Two spinless fermions in a double well, in one dimension

Two spinless fermions (ħ = m = 1) move in the continuum on the whole line, in the potential v(x) = −2.5/cosh²(x + 1.25) − 3/cosh²(x − 1.25). They have the softened dipolar repulsion w(r) = 2/(r² + 1)^(3/2). E is the lowest level, and E′ the second level.

Bounds, including those on v, orbital energies and Onsager's cost, are rounded outwards (lower ones down, upper ones up). Tabulated gaps come from the printed numbers.

Cutting the line at ±10 with Neumann conditions can only lower E, and v ≥ −0.001 outside. With one or two particles out there, their repulsion dropped and the rest bounded as below, the energy is at least −2.167 − 0.001 = −2.168 or −2 × 0.001 = −0.002. So a lower bound for |x| < 10 holds on the whole line, up to −2.168.

Inside the cuts, orbitals 1 to 4 have energies of at least −2.167, −1.708, −0.697, −0.138. Dropping w gives E ≥ −2.167 − 1.708 = −3.875.

Onsager: w is positive definite, so the two particles with countercharges 0.7 and 0.7 at −1.25 and 1.25 have energy ≥ 0, self-terms included. In place of their repulsion, v gains 0.7w(|x + 1.25|) + 0.7w(|x − 1.25|), at a cost of ½(2 + 0.7² + 0.7²)w(0) + 0.49w(2.5) ≤ 3.031. The new levels inside the cuts give E ≥ −1.071 − 0.617 − 3.031 = −4.719, worse than dropping w.

A preliminary trial state gives E ≤ −3.68. Bazley's inequality w ≥ P[P(w + c)⁻¹P]⁻¹P − c holds for any projection P and shift c > 0. If P keeps the orbital products with energy under the cutoff −3.68 + c, all others stay at or above −3.68, and a finite matrix gives the bound. For the orbitals (1,2) alone, ⟨w⟩ ≈ 0.442 − 0.232 ≈ 0.210 would become 1/1.149 − 0.7 ≈ 0.170 at c = 0.7. The cutoff −2.98 keeps one state and gives −3.704. The best trial state's main configurations in the first eight orbitals have these uncertified weights.
orbitals | energy | in that matrix's lowest state | in the best trial state
(1,2) | −2.167 − 1.708 = −3.875 | 1.0000 | 0.9864
(2,3) | −1.708 − 0.697 = −2.405 | left out | 0.0072
(1,3) | −2.167 − 0.697 = −2.864 | left out | 0.0041
(1,4) | −2.167 − 0.138 = −2.305 | left out | 0.0009
(3,4) | −0.697 − 0.138 = −0.835 | left out | 0.0003
all others | – | under 0.0005 | 0.0011

Rayleigh–Ritz with walls at ±10 gives upper bounds, and gaps are relative to w's effect, 0.186.
c | cutoff | Neumann states | lower | upper | gap | time
0.7 | −2.98 | 1 | −3.704 | −3.663 | 22% | 40 ms
1.5 | −2.18 | 4 | −3.6922 | −3.6841 | 4.4% | 40 ms
3 | −0.68 | 23 | −3.6894 | −3.6868 | 1.4% | 50 ms
5 | 1.32 | 77 | −3.68875 | −3.68814 | 0.33% | 70 ms
10 | 6.32 | 240 | −3.688600 | −3.688550 | 0.027% | 0.15 s
30 | 26.32 | 879 | −3.6885905 | −3.6885885 | 0.0011% | 1.9 s
So −3.6885905 ≤ E ≤ −3.6885885. Even without w, the enclosures of the orbital energies would leave a gap of 6.3×10⁻⁷. The trial state has ⟨w⟩ ≈ 0.165 and largest natural occupations 0.999, 0.999, 0.001, 0.001, with 0.99 and 1.01 particles nearest to x = −1.25 and 1.25.

The same method encloses the other state.
state | bound without w (inside the cuts) | main orbitals and weight | lower | upper | minus E
second level | −2.864 | (1,3), 91% | −2.5382078 | −2.5382029 | [1.1503807, 1.1503876]

Other repulsions give:
w | E | E′ − E
0.2/(r² + 1)^(3/2) | [−3.85327, −3.85326] | [1.02953, 1.02955]
0.5/(r² + 1)^(3/2) | [−3.82324, −3.82323] | [1.05547, 1.05549]
1/(r² + 1)^(3/2) | [−3.77572, −3.77570] | [1.09355, 1.09359]
3/(r² + 1)^(3/2) | [−3.60985, −3.60984] | [1.18381, 1.18386]